The one-dimensional soft-Coulomb model of H₄

Four electrons on a continuous line repel by w(r) = 1/√(r² + 1), in atomic units. Fixed nuclei of charges 1, 1, 1 and 1 at x = −3.5, −2, −0.5 and 3.5 attract each with v(x) = −1/√((x + 3.5)² + 1) − 1/√((x + 2)² + 1) − 1/√((x + 0.5)² + 1) − 1/√((x − 3.5)² + 1). E is the lowest singlet. Nuclear repulsion is not included.

Bounds, including those on v, orbital energies and Onsager's cost, are rounded outwards (lower ones down, upper ones up). Gaps and the percentage recovered come from the printed numbers.

Cutting the line at ±14 with Neumann conditions can only lower E, and v ≥ −0.309 outside. With one, two, three or four electrons out there, their repulsion dropped and the rest bounded as below, the energy is at least −4.313 − 0.309 = −4.622, −3.445 − 2 × 0.309 = −4.063, −2.042 − 3 × 0.309 = −2.969 or −4 × 0.309 = −1.236. So a lower bound for |x| < 14 holds on the whole line, up to −4.622.

At the nuclei, v(−3.5) = −1 − 1/√3.25 − 1/√10 − 1/√50 = −2.012, v(−2) = −1/√3.25 − 1 − 1/√3.25 − 1/√31.25 = −2.288, v(−0.5) = −1/√10 − 1/√3.25 − 1 − 1/√17 = −2.113 and v(3.5) = −1/√50 − 1/√31.25 − 1/√17 − 1 = −1.563. Inside the cuts, orbitals 1 to 4 have energies of at least −2.042, −1.591, −1.299, −1.094. Dropping w gives E ≥ −2 × 2.042 − 2 × 1.591 = −7.266.

Onsager: w is positive definite, so the four electrons with countercharges 0.9, 0.7, 0.9 and 0.9 at −3.5, −2, −0.5 and 3.5 have energy ≥ 0, self-terms included. In place of their repulsion, v becomes −0.1/√((x + 3.5)² + 1) − 0.3/√((x + 2)² + 1) − 0.1/√((x + 0.5)² + 1) − 0.1/√((x − 3.5)² + 1), at a cost of ½(4 + 0.9² + 0.7² + 0.9² + 0.9²)w(0) + 1.26w(1.5) + 0.81w(3) + 0.81w(4) + 0.63w(5.5) + 0.81w(7) ≤ 4.839. The new levels inside the cuts give E ≥ −2 × 0.290 − 2 × 0.136 − 4.839 = −5.691, recovering 63% of w's effect (about 2.51).

A preliminary trial state gives E ≤ −4.75. Bazley's inequality w ≥ P[P(w + c)⁻¹P]⁻¹P − c holds for any projection P and shift c > 0. If P keeps the orbital products with energy under the cutoff −4.75 + 6c, all others stay at or above −4.75, and a finite matrix gives the bound. Projected singly, the pairs in the orbitals (1,1,2,2), even or odd under exchange, would trade means for harmonic means:
pair | number | ⟨w⟩ | 1/⟨1/(w + 0.02)⟩ − 0.02
(1,1) even | 1 | 0.694 | 0.610
(1,2) odd | 3 | 0.550 − 0.124 ≈ 0.426 | 0.375
(1,2) even | 1 | 0.550 + 0.124 ≈ 0.674 | 0.575
(2,2) even | 1 | 0.530 | 0.395
First order is about −7.266 + 0.694 + 3 × 0.426 + 0.674 + 0.530 ≈ −4.090. The cutoff −4.63 keeps 201 singlets and gives −4.771. The best trial state's main configurations in the first eight orbitals have these uncertified weights.
orbitals | energy | in that matrix's lowest state | in the best trial state
(1,1,2,3) | −2 × 2.042 − 1.591 − 1.299 = −6.974 | 0.5219 | 0.5161
(1,1,2,4) | −2 × 2.042 − 1.591 − 1.094 = −6.769 | 0.2022 | 0.1993
(1,1,2,2) | −2 × 2.042 − 2 × 1.591 = −7.266 | 0.0951 | 0.0941
(1,2,3,3) | −2.042 − 1.591 − 2 × 1.299 = −6.231 | 0.0248 | 0.0266
(1,1,3,4) | −2 × 2.042 − 1.299 − 1.094 = −6.477 | 0.0226 | 0.0233
(1,2,3,4) | −2.042 − 1.591 − 1.299 − 1.094 = −6.026 | 0.0173 | 0.0189
(1,2,2,3) | −2.042 − 2 × 1.591 − 1.299 = −6.523 | 0.0176 | 0.0177
all others | – | 0.0985 | 0.1040

Rayleigh–Ritz with walls at ±14 gives upper bounds, and gaps are relative to w's effect, 2.51.
c | cutoff | Neumann states | lower | upper | gap | time
0.02 | −4.63 | 201 | −4.771 | −4.754 | 0.68% | 0.10 s
0.15 | −3.85 | 564 | −4.7629 | −4.7571 | 0.23% | 0.25 s
0.3 | −2.95 | 1511 | −4.7602 | −4.7578 | 0.096% | 1.5 s
So −4.7602 ≤ E ≤ −4.7578. The trial state has ⟨Σw⟩ ≈ 2.05 and largest natural occupations 1.965, 1.527, 0.466, 0.031, with 1.0384, 0.8982, 0.9979 and 1.0655 electrons nearest to x = −3.5, −2, −0.5 and 3.5.

Moving the four nuclei gives:
spacings | nuclear repulsion | that plus E
0.5, 0.5, 3 | 3.3294 | [−2.3212, −2.3145]
1, 1, 3.5 | 2.5320 | [−2.6494, −2.6440]
1.5, 1.5, 4 | 1.98847 | [−2.7718, −2.7693]
2, 2, 4.5 | 1.6228 | [−2.7951, −2.7889]
3, 3, 5.5 | 1.1792 | [−2.7383, −2.7339]
So along this path the total has a local minimum between (1.5, 1.5, 4) and (3, 3, 5.5).